Ising chain, with J₁, J₃, J₄, K, L and h

An infinite chain has spins σ = ±1. The energy is the sum over i of w = J₁σᵢ₋₁σᵢ + J₃σᵢ₋₃σᵢ + J₄σᵢ₋₄σᵢ + Kσᵢ₋₂σᵢ₋₁σᵢ + Lσᵢ₋₃σᵢ₋₂σᵢ₋₁σᵢ − hσᵢ. Bound the least energy per site, E₀, over all sequences, for (J₁, J₃, J₄, K, L, h) = (1, 2, 3, −1, 1, 4), (5, 6, 8, −8, −5, 7) and (−1, 1, 2, 2, 2, 1).

A sequence is a walk v → v′ on 16 states, the last four symbols, and w(x) is the cost of appending x. For any function u, u(v′) − u(v) telescopes, so E₀ ≥ min [w + u(v′) − u(v)] over all steps. Any cycle's mean cost is an upper bound, and the best u reaches the minimum mean cycle.

For (1, 2, 3, −1, 1, 4), no step is cheaper than appending + to −−−−, so E₀ ≥ −1 − 2 − 3 − 1 − 1 − 4 = −12.

v | w(+) | w(−)
++++ | 2 | −2
+++− | 0 | 0
++−+ | 2 | −2
++−− | 0 | 0
+−++ | −4 | 4
+−+− | −2 | 2
+−−+ | 0 | 0
+−−− | −6 | 6
−+++ | −4 | 4
−++− | −6 | 6
−+−+ | −4 | 4
−+−− | −6 | 6
−−++ | −10 | 10
−−+− | −8 | 8
−−−+ | −6 | 6
−−−− | −12 | 12

Write the state as abde. A linear program finds the best polynomial u of each degree.
Karp's algorithm finds the cycle (++++−−−), which gives E₀ ≤ −4. Gaps are relative to the full range of the energy per site, from the minimum to the maximum mean cycle, 16.
Degree 1, 4 coefficients: u = (3b + 3d + 5e)/2 gives E₀ ≥ −7, a gap of 19%.
Degree 2, 10 coefficients: u = (31a + 55b + 47d + 55e − 8ab + ad − 28ae − be)/22 gives E₀ ≥ −48/11, a gap of 2.3%.
Degree 3, 14 coefficients: u = (3a + 5b + 4d + 4e − 3ae + bd − abd + abe)/2 gives E₀ ≥ −4. Then no excess Δ = w + u(v′) − u(v) + 4 is negative:

v | u | Δ(+) | Δ(−)
++++ | 7 | 6 | 0
+++− | 5 | 2 | 0
++−+ | 3 | 4 | 0
++−− | 1 | 0 | 0
+−++ | 1 | 6 | 8
+−+− | 1 | 2 | 0
+−−+ | −3 | 8 | 0
+−−− | −3 | 0 | 4
−+++ | 7 | 0 | 6
−++− | 1 | 0 | 10
−+−+ | 1 | 0 | 8
−+−− | −5 | 0 | 12
−−++ | 1 | 0 | 14
−−+− | −7 | 4 | 14
−−−+ | −1 | 0 | 4
−−−− | −9 | 0 | 16

Δ vanishes along +−−− → −−−+ → −−++ → −+++ → ++++ → +++− → ++−− → +−−−, which repeats (++++−−−), so E₀ = (3J₁ − 5J₃ − 5J₄ + K − L − h)/7 = −4. No other cycle ties. A cheapest fault, …(++++−−−) −++++−−− (++++−−−)…, pays 4 on +−−− → −−−−. Now vary h ≥ 0 alone. As E₀ is concave, certificates at the crossings and limits (not shown) prove the whole table.

a ground state | E₀ | range
(++++−−−−) | −7/2 | 0 ≤ h ≤ 1/2
(++++−−−) | (−24 − h)/7 | 1/2 ≤ h ≤ 9
(++++−+−) | (−6 − 3h)/7 | 9 ≤ h ≤ 29/3
(++++−) | (4 − 3h)/5 | 29/3 ≤ h ≤ 13
(+) | 6 − h | h ≥ 13

For (5, 6, 8, −8, −5, 7), no step is cheaper than appending + to −−−−, so E₀ ≥ −5 − 6 − 8 − 8 + 5 − 7 = −29.

v | w(+) | w(−)
++++ | −1 | 1
+++− | 15 | −15
++−+ | 25 | −25
++−− | −11 | 11
+−++ | −3 | 3
+−+− | −7 | 7
+−−+ | 3 | −3
+−−− | −13 | 13
−+++ | −17 | 17
−++− | −1 | 1
−+−+ | 9 | −9
−+−− | −27 | 27
−−++ | −19 | 19
−−+− | −23 | 23
−−−+ | −13 | 13
−−−− | −29 | 29

Karp's algorithm finds the cycle (+−+−−), which gives E₀ ≤ −11. Gaps are relative to the full range, 40.
Degree 1, 4 coefficients: u = (6d + 5e)/2 gives E₀ ≥ −24, a gap of 33%.
Degree 2, 10 coefficients: u = (64a − 7d + 41e − 7ab + 24ad − 77ae − 7bd + 18be)/14 gives E₀ ≥ −115/7, a gap of 14%.
Degree 3, 14 coefficients: u = (12a + b + d + 19e − 22ae − 2bd + 10be + 18abd + 21bde)/4 gives E₀ ≥ −13, a gap of 5.0%.
Degree 4, 15 coefficients: u = (5a + 7b + 6d + 8e − 7ae − 3bd + 2be − 4de + 5abd − 3abe + 10bde + 6abde)/2 gives E₀ ≥ −11. Then no excess Δ = w + u(v′) − u(v) + 11 is negative:

v | u | Δ(+) | Δ(−)
++++ | 16 | 10 | 0
+++− | 4 | 18 | 0
++−+ | −4 | 32 | 0
++−− | 8 | 0 | 0
+−++ | −8 | 26 | 12
+−+− | 10 | 6 | 0
+−−+ | 8 | 8 | 0
+−−− | −14 | 8 | 16
−+++ | 10 | 0 | 22
−++− | −10 | 16 | 30
−+−+ | 12 | 0 | 0
−+−− | −8 | 0 | 32
−−++ | 2 | 0 | 18
−−+− | 0 | 0 | 26
−−−+ | −4 | 4 | 28
−−−− | −22 | 0 | 40

Δ vanishes along −+−− → +−−+ → −−+− → −+−+ → +−+− → −+−−, which repeats (+−+−−), so E₀ = (J₃ + 3K + L + h − 3J₁ − 3J₄)/5 = −11. No other cycle ties. A cheapest fault, …(+−+−−) +−+−+−− (+−+−−)…, pays 6 on +−+− → −+−+. Now vary K alone.

a ground state | E₀ | range
(+−−) | (17 + 3K)/3 | K ≤ −89/3
(+−+−−) | (3K − 31)/5 | −89/3 ≤ K ≤ −17/4
(++++−−−) | (K − 57)/7 | −17/4 ≤ K ≤ −5/2
(++++−−−−) | −17/2 | −5/2 ≤ K ≤ −5/6
(++−+−) | (−45 − 3K)/5 | −5/6 ≤ K ≤ 25
(++−) | 1 − K | K ≥ 25

For (−1, 1, 2, 2, 2, 1), no step is cheaper than appending − to ++−−, so E₀ ≥ −1 − 1 − 2 − 2 − 2 + 1 = −7.

v | w(+) | w(−)
++++ | 5 | −5
+++− | −1 | 1
++−+ | −3 | 3
++−− | 7 | −7
+−++ | −1 | 1
+−+− | 1 | −1
+−−+ | −1 | 1
+−−− | 1 | −1
−+++ | 1 | −1
−++− | −5 | 5
−+−+ | −7 | 7
−+−− | 3 | −3
−−++ | −5 | 5
−−+− | −3 | 3
−−−+ | −5 | 5
−−−− | −3 | 3

Karp's algorithm finds the cycle (+++−−−−), which gives E₀ ≤ −3. Gaps are relative to the full range, 8.
Degree 1, 4 coefficients: u = −b/2 gives E₀ ≥ −6, a gap of 38%.
Degree 2, 10 coefficients: u = (4a − 2b − 2e − 2ab − ad + be)/4 gives E₀ ≥ −9/2, a gap of 19%.
Degree 3, 14 coefficients: u = (5a − 11b − 3d + 4e − 7ad − 7ae + 8bd + 7de + abd − 8abe)/8 gives E₀ ≥ −4, a gap of 13%.
Degree 4, 15 coefficients: u = (a − b + d + e − 2ab − 2ade − abde)/2 gives E₀ ≥ −3. Then no excess Δ = w + u(v′) − u(v) + 3 is negative:

v | u | Δ(+) | Δ(−)
++++ | −3/2 | 8 | 0
+++− | 1/2 | 2 | 0
++−+ | 1/2 | 2 | 8
++−− | −7/2 | 16 | 0
+−++ | 5/2 | 2 | 0
+−+− | 5/2 | 0 | 0
+−−+ | 5/2 | 0 | 0
+−−− | 1/2 | 2 | 0
−+++ | 5/2 | 0 | 0
−++− | −3/2 | 0 | 6
−+−+ | −3/2 | 0 | 14
−+−− | 1/2 | 8 | 0
−−++ | 1/2 | 0 | 6
−−+− | −3/2 | 0 | 8
−−−+ | −3/2 | 0 | 8
−−−− | −3/2 | 0 | 6

Δ vanishes along −−−− → −−−+ → −−++ → −+++ → +++− → ++−− → +−−− → −−−−, which repeats (+++−−−−), so E₀ = (3J₁ − 5J₃ − 5J₄ − K − L + h)/7 = −3. Other cycles, such as (++++−−−−), have no excess either. In all, 9 steps on 8 states lie on such cycles. The largest eigenvalue of their adjacency matrix is the root 1.0970 of x⁸ − x − 1, whose logarithm, 0.093, is the residual entropy per site. Now vary h ≥ 0 alone.

a ground state | E₀ | range
(+++−−−−) | (h − 22)/7 | 0 ≤ h ≤ 1
(++++−−−−) | −3 | 1 ≤ h ≤ 3
(++++−) | (−6 − 3h)/5 | 3 ≤ h ≤ 18
(+) | 6 − h | h ≥ 18